BeHe₆¹⁵⁺ as a centred octahedron: a two-sided bound from Temple's inequality, with the next level bounded by Sturmians

An electron moves around these fixed nuclei, with positions (x, y, z) in bohr:
  1: charge 4 at (0, 0, 0)
  2: charge 2 at (0.4, 0, 0)
  3: charge 2 at (0, 0.4, 0)
  4: charge 2 at (−0.4, 0, 0)
  5: charge 2 at (0, −0.4, 0)
  6: charge 2 at (0, 0, 0.4)
  7: charge 2 at (0, 0, −0.4)
E is the ground-state energy. In atomic units, without the constant repulsion between the nuclei, H = −∇²/2 + V, where V is the sum over the nuclei of −(charge)/(distance from the nucleus). Write Δ for ∇².
A variational calculation with many Gaussians gives E ≈ −36.350 (computed). It guides the search, but the proof does not rely on it. The task is to bound E from both sides, without a basis set. Proved bounds are rounded outwards at each step, and the window comes from the printed bounds.

Let E₁ be the next level among states that are even in x, y and z, as the lowest one is. On these states (H − E)(H − E₁) ≥ 0, as no level lies between. For a trial state with mean ⟨H⟩ < E₁ and variance σ² = ⟨H²⟩ − ⟨H⟩², that gives
  ⟨H⟩ − σ²/(E₁ − ⟨H⟩) ≤ E ≤ ⟨H⟩ (Temple's inequality).
E₁ may be replaced by a proved lower bound that is still above ⟨H⟩, but not by a variational estimate, which is too high. So first bound E₁ from below.

Let T = (k² − ∇²)/2. By the Birman–Schwinger principle, H has as many levels below −k²/2 as −kT⁻¹V has eigenvalues above k. For one nucleus of charge Z, that operator's eigenvalues are Z/n, and its eigenfunctions are the Sturmians of shell n, which are hydrogen-like orbitals that all have the exponent k. Keep the shells n ≤ N on each nucleus, and raise its other eigenvalues to Z/(N + 1). In the inner product ⟨f|T|g⟩, that gives
  −kT⁻¹V ≤ C + F,
where the number C is the sum of Z/(N + 1) over the nuclei, and F is the sum of Z(1/n − 1/(N + 1)) times the projection on each shell that is kept. F has finite rank, so its eigenvalues are those of a small matrix of the Sturmians' overlaps. These are polynomials times exponentials, such as (1 + kR) exp(−kR) for two 1s Sturmians a distance R apart. If C plus F's second largest eigenvalue on these states is at most k, then E₁ ≥ −k²/2. Each step tries one more shell on each group of nuclei, up to N = 3, and keeps the best if it gains enough. Here are the smallest such k, rounded up, as shells are added, where N is listed for the groups of nuclei {1} and {2, 3, 4, 5, 6, 7}:
  N | size of the matrix | C | k | F's two largest eigenvalues | −k²/2, rounded down
  1, 1 | 4 | 8.000 | 8.98 | 2.187, 0.971 | −40.4
  2, 1 | 5 | 7.333 | 8.67 | 2.865, 1.328 | −37.6
  1, 2 | 10 | 6.000 | 7.2 | 3.450, 1.197 | −26.0 (kept)
  2, 2 | 11 | 5.333 | 6.88 | 4.272, 1.542 | −23.7
  1, 3 | 22 | 5.000 | 6.43 | 4.806, 1.428 | −20.7 (kept)
  2, 3 | 23 | 4.333 | 6.15 | 5.653, 1.810 | −19.0 (kept)
One more step, not shown, raises the bound by less than 5% of its distance from the computed E, so it is not kept. At k = 6.15, the condition was verified in interval arithmetic, which proves E₁ ≥ −19.

Terms that are alike share a coefficient, and are written as sums:
  Σ is over all the nuclei
  Σ_B is over nuclei 2, 3, 4, 5, 6 and 7
  Σ_K is over the pairs (1, 2), (1, 3), (1, 4), (1, 5), (1, 6) and (1, 7), 0.40 apart
  Σ_L is over the pairs (2, 3), (2, 5), (2, 6), (2, 7), (3, 4), (3, 6), (3, 7), (4, 5), (4, 6), (4, 7), (5, 6) and (5, 7), 0.57 apart
  Σ_T is over the triples (1, 2, 3), (1, 2, 5), (1, 2, 6), (1, 2, 7), (1, 3, 4), (1, 3, 6), (1, 3, 7), (1, 4, 5), (1, 4, 6), (1, 4, 7), (1, 5, 6) and (1, 5, 7)
Inside a sum, a, b and d are the electron's distances from the first, second and third nucleus. So |∇a| = 1 and Δa = 2/a, and c = ∇a·∇b is the cosine of the angle between the directions to the two nuclei. Also r² = x² + y² + z².

Now take ψ = P, with P a combination of Slater-like functions, so that Hψ = VP − ΔP/2. The variance is the mean square of Hψ/ψ − ⟨H⟩, the deviation of the local energy. The tables of regions show where that is large, but do not steer the search. Each round scans a fixed list of functions, with exponents and constants sized from the variational calculation, skipping any that are nearly combinations of those in use. Of the candidates that do not raise ⟨H⟩ too far, it keeps the one that gives the least σ². The others shown are sampled afterwards, favouring a low σ² or ⟨H⟩ but leaving out near-ties with the one kept. These rounds are only computed, and the last state is then treated rigorously.

Using the computed E, draw an exponent at random near 0.9√(−2E), and round it. Start with equal orbitals on all the nuclei, P = Σ(exp(−7.9a)).
Then ⟨H⟩ ≈ −29.3 and σ² ≈ 1100. Temple's correction is about 1100/10 ≈ 110.

Round 1. The variance comes from these regions:
  region | probability | share of σ² | mean deviation there
  within 0.1 of nucleus 1 | 3% | 2% | 1
  within 0.1 of nucleus 2, 3, 4, 5, 6 or 7 | 12% | 83% | 60
  in between | 84% | 15% | −8
  over 0.5 from every nucleus | 1% | under 0.5% | −8
Some of the candidates have these Laplacians:
  f = r² exp(−7.9√(0.05 + r²)), Δf = (6 + 62.41r⁴/(0.05 + r²) + 7.9r⁴/((0.05 + r²)√(0.05 + r²)) − 55.3r²/√(0.05 + r²)) exp(−7.9√(0.05 + r²)).
  f = Σ_L(exp(−7.9a − 3.95b) + exp(−3.95a − 7.9b)), Δf = Σ_L((−15.8/a − 7.9/b + 15.6025(5 + 4c)) exp(−7.9a − 3.95b) + (−7.9/a − 15.8/b + 15.6025(5 + 4c)) exp(−3.95a − 7.9b)).
  f = Σ_K(exp(−3.95a − 3.95b)), Δf = Σ_K((−7.9/a − 7.9/b + 31.205(1 + c)) exp(−3.95a − 3.95b)).
  f = Σ_L(exp(−6.32a − 1.58b) + exp(−1.58a − 6.32b)), Δf = Σ_L((−12.64/a − 3.16/b + 2.4964(17 + 8c)) exp(−6.32a − 1.58b) + (−3.16/a − 12.64/b + 2.4964(17 + 8c)) exp(−1.58a − 6.32b)).
With the coefficients that minimize σ² for each of the 83 candidates, the results include:
  function | its coefficient | ⟨H⟩ | σ²
  r² exp(−7.9√(0.05 + r²)) | 390 | −29.63 | 118
  Σ_L(exp(−7.9a − 3.95b) + exp(−3.95a − 7.9b)) | no gain (meaning under about 1%)
  Σ_K(exp(−3.95a − 3.95b)) | −25 | −36.28 | 4.69
  Σ_L(exp(−6.32a − 1.58b) + exp(−1.58a − 6.32b)) | −1.2 | −30.32 | 339
  Σ_T((a + b + d) exp(−2.7a − 2.7b − 2.7d)) | 7.7 | −35.24 | 43.2
Keep Σ_K(exp(−3.95a − 3.95b)). Rounded, P = Σ(exp(−7.9a)) − 25 Σ_K(exp(−3.95a − 3.95b)).
Then ⟨H⟩ ≈ −36.28 and σ² ≈ 4.7. Temple's correction is about 4.7/17 ≈ 0.28.

Round 2. The variance comes from these regions:
  region | probability | share of σ² | mean deviation there
  within 0.1 of nucleus 1 | 7% | 4% | −0.8
  within 0.1 of nucleus 2, 3, 4, 5, 6 or 7 | 3% | 25% | 4
  elsewhere | 90% | 71% | −0.1
Some of the candidates have these Laplacians:
  f = Σ_B(a² exp(−7.9a)), Δf = Σ_B((6 − 47.4a + 62.41a²) exp(−7.9a)).
  f = Σ_K(exp(−3.95a − 7.9b)), Δf = Σ_K((−7.9/a − 15.8/b + 15.6025(5 + 4c)) exp(−3.95a − 7.9b)).
  f = Σ_B(exp(−15a)), Δf = Σ_B((225 − 30/a) exp(−15a)).
  f = Σ_K(exp(−10a − 10b)), Δf = Σ_K((−20/a − 20/b + 200 + 200c) exp(−10a − 10b)).
  f = Σ_K(exp(−7.9b)/(0.3 + a)), Δf = Σ_K((−15.8/(b(0.3 + a)) + 62.41/(0.3 + a) − 2/(a(0.3 + a)²) + 15.8c/(0.3 + a)² + 2/(0.3 + a)³) exp(−7.9b)).
  f = Σ_K(exp(−6.32a − 1.58b)), Δf = Σ_K((−12.64/a − 3.16/b + 2.4964(17 + 8c)) exp(−6.32a − 1.58b)).
With the coefficients that minimize σ² for each of the 82 candidates, the results include:
  function | its coefficient | ⟨H⟩ | σ²
  Σ_B(a² exp(−7.9a)) | −26 | −36.325 | 3.17
  Σ_K(exp(−3.95a − 7.9b)) | −10 | −36.340 | 0.784
  Σ_B(exp(−15a)) | 0.61 | −36.293 | 4.53
  Σ_K(exp(−10a − 10b)) | 10 | −36.297 | 4.33
  Σ_K(exp(−7.9b)/(0.3 + a)) | −1.1 | −36.312 | 2.25
  Σ_K(exp(−6.32a − 1.58b)) | −0.70 | −36.274 | 4.19
Keep Σ_K(exp(−3.95a − 7.9b)). Rounded, P = Σ(exp(−7.9a)) + 24 Σ_K(exp(−3.95a − 3.95b)) − 10.5 Σ_K(exp(−3.95a − 7.9b)).
Then ⟨H⟩ ≈ −36.341 and σ² ≈ 0.79. Temple's correction is about 0.79/17 ≈ 0.046.

Round 3. The variance comes from these regions:
  region | probability | share of σ² | mean deviation there
  within 0.1 of nucleus 1 | 7% | 10% | 0.9
  within 0.1 of nucleus 2, 3, 4, 5, 6 or 7 | 3% | 25% | 0.8
  in between | 90% | 64% | −0.1
  over 0.5 from every nucleus | under 0.5% | 1% | −1.1
Some of the candidates have these Laplacians:
  f = Σ_K(exp(−7.9a)/(1 + b)), Δf = Σ_K((−15.8/(a(1 + b)) + 62.41/(1 + b) − 2/(b(1 + b)²) + 15.8c/(1 + b)² + 2/(1 + b)³) exp(−7.9a)).
  f = Σ_B(exp(−20a)), Δf = Σ_B((400 − 40/a) exp(−20a)).
  f = Σ_K(b² exp(−7.9a)), Δf = Σ_K((6 − 15.8b²/a + 62.41b² − 31.6bc) exp(−7.9a)).
  f = r² exp(−7.9√(0.2 + r²)), Δf = (6 + 62.41r⁴/(0.2 + r²) + 7.9r⁴/((0.2 + r²)√(0.2 + r²)) − 55.3r²/√(0.2 + r²)) exp(−7.9√(0.2 + r²)).
  f = Σ_L(exp(−10a − 10b)), Δf = Σ_L((−20/a − 20/b + 200 + 200c) exp(−10a − 10b)).
With the coefficients that minimize σ² for each of the 81 candidates, the results include:
  function | its coefficient | ⟨H⟩ | σ²
  Σ_K(exp(−7.9a)/(1 + b)) | −0.14 | −36.342 | 0.697
  Σ_B(exp(−20a)) | 0.45 | −36.341 | 0.448
  Σ_K(b² exp(−7.9a)) | −0.50 | −36.341 | 0.744
  Σ_L(exp(−7.9b)/(0.3 + a) + exp(−7.9a)/(0.3 + b)) | 0.35 | −36.343 | 0.655
  r² exp(−7.9√(0.2 + r²)) | 110 | −36.344 | 0.643
  Σ_L(exp(−10a − 10b)) | 42 | −36.346 | 0.409
Keep Σ_L(exp(−10a − 10b)). Rounded, P = Σ(exp(−7.9a)) + 18 Σ_K(exp(−3.95a − 3.95b)) − 12 Σ_K(exp(−3.95a − 7.9b)) + 40 Σ_L(exp(−10a − 10b)).
Then ⟨H⟩ ≈ −36.346 and σ² ≈ 0.41. Temple's correction is about 0.41/17 ≈ 0.024.

Round 4. The variance comes from these regions:
  region | probability | share of σ² | mean deviation there
  within 0.1 of nucleus 1 | 7% | 13% | 0.5
  within 0.1 of nucleus 2, 3, 4, 5, 6 or 7 | 3% | 10% | 0.2
  in between | 90% | 76% | within ±0.05
  over 0.5 from every nucleus | under 0.5% | 1% | −0.8
Some of the candidates have these Laplacians:
  f = Σ_B(exp(−7.9a)/(0.3 + a)), Δf = Σ_B((−15.8/(a(0.3 + a)) + 62.41/(0.3 + a) − 2/(a(0.3 + a)²) + 15.8/(0.3 + a)² + 2/(0.3 + a)³) exp(−7.9a)).
  f = Σ_K((a² − b²) exp(−20a)), Δf = Σ_K((−120a + 40b²/a + 400a² − 400b² + 80bc) exp(−20a)).
  f = Σ_B(a² exp(−20a)), Δf = Σ_B((6 − 120a + 400a²) exp(−20a)).
With the coefficients that minimize σ² for each of the 80 candidates, the results include:
  function | its coefficient | ⟨H⟩ | σ²
  Σ_B(exp(−20a)) | 0.20 | −36.3462 | 0.281
  Σ_B(exp(−7.9a)/(0.3 + a)) | 0.38 | −36.3468 | 0.229
  Σ_K((a² − b²) exp(−20a)) | 0.13 | −36.3461 | 0.358
  Σ_B(a² exp(−20a)) | −37 | −36.3470 | 0.259
Keep Σ_B(exp(−7.9a)/(0.3 + a)). Rounded, P = Σ(exp(−7.9a)) + 42 Σ_K(exp(−3.95a − 3.95b)) − 27.2 Σ_K(exp(−3.95a − 7.9b)) + 70 Σ_L(exp(−10a − 10b)) + 0.38 Σ_B(exp(−7.9a)/(0.3 + a)).
Then ⟨H⟩ ≈ −36.347 and σ² ≈ 0.23. Temple's correction is about 0.23/17 ≈ 0.014.

Round 5. The variance comes from these regions:
  region | probability | share of σ² | mean deviation there
  within 0.1 of nucleus 1 | 7% | 2% | 0.21
  within 0.1 of nucleus 2, 3, 4, 5, 6 or 7 | 3% | 13% | −0.2
  in between | 90% | 84% | −0.01
  over 0.5 from every nucleus | under 0.5% | 1% | −0.8
Some of the candidates have these Laplacians:
  f = exp(−15√(0.05 + r²)), Δf = (225r²/(0.05 + r²) + 15r²/((0.05 + r²)√(0.05 + r²)) − 45/√(0.05 + r²)) exp(−15√(0.05 + r²)).
  f = Σ_K((a + b)² exp(−3.95a − 3.95b)), Δf = Σ_K((4(a + b)/a − 7.9(a + b)²/a + 4(a + b)/b − 7.9(a + b)²/b + 4(1 + c) − 31.6(1 + c)(a + b) + 31.205(1 + c)(a + b)²) exp(−3.95a − 3.95b)).
  f = Σ_K(ab exp(−10a − 10b)), Δf = Σ_K((2a/b + 2b/a − 20a(2 + c) − 20b(2 + c) + 2c + 200ab(1 + c)) exp(−10a − 10b)).
  f = Σ_B(a exp(−15a)), Δf = Σ_B((2/a − 60 + 225a) exp(−15a)).
With the coefficients that minimize σ² for each of the 79 candidates, the results include:
  function | its coefficient | ⟨H⟩ | σ²
  exp(−15√(0.05 + r²)) | −9.5 | −36.3470 | 0.224
  Σ_K((a + b)² exp(−3.95a − 3.95b)) | 1.4 | −36.3485 | 0.185
  r² exp(−7.9√(0.2 + r²)) | 200 | −36.3488 | 0.163
  r² exp(−7.9√(0.05 + r²)) | 64 | −36.3488 | 0.174
  Σ_K(ab exp(−10a − 10b)) | −85 | −36.3465 | 0.218
  Σ_B(a exp(−15a)) | no gain
Keep r² exp(−7.9√(0.2 + r²)). Rounded, P = Σ(exp(−7.9a)) + 70 Σ_K(exp(−3.95a − 3.95b)) − 42 Σ_K(exp(−3.95a − 7.9b)) + 90 Σ_L(exp(−10a − 10b)) + 0.7 Σ_B(exp(−7.9a)/(0.3 + a)) + 200r² exp(−7.9√(0.2 + r²)).
Then ⟨H⟩ ≈ −36.3489 and σ² ≈ 0.17. Temple's correction is about 0.17/17 ≈ 0.010.
One more round finds a smaller σ², but it is below the search's preset floor on σ², so that state is not kept, and the search stops.

For the last state kept, integration with interval arithmetic on boxes, with separate bounds at the nuclei and far away, gives −36.34964 ≤ ⟨H⟩ ≤ −36.34809 and σ² ≤ 0.168. Temple's correction is at most 0.168/17.3 ≤ 0.00972, which proves −36.35936 ≤ E ≤ −36.34809, a window of 0.011.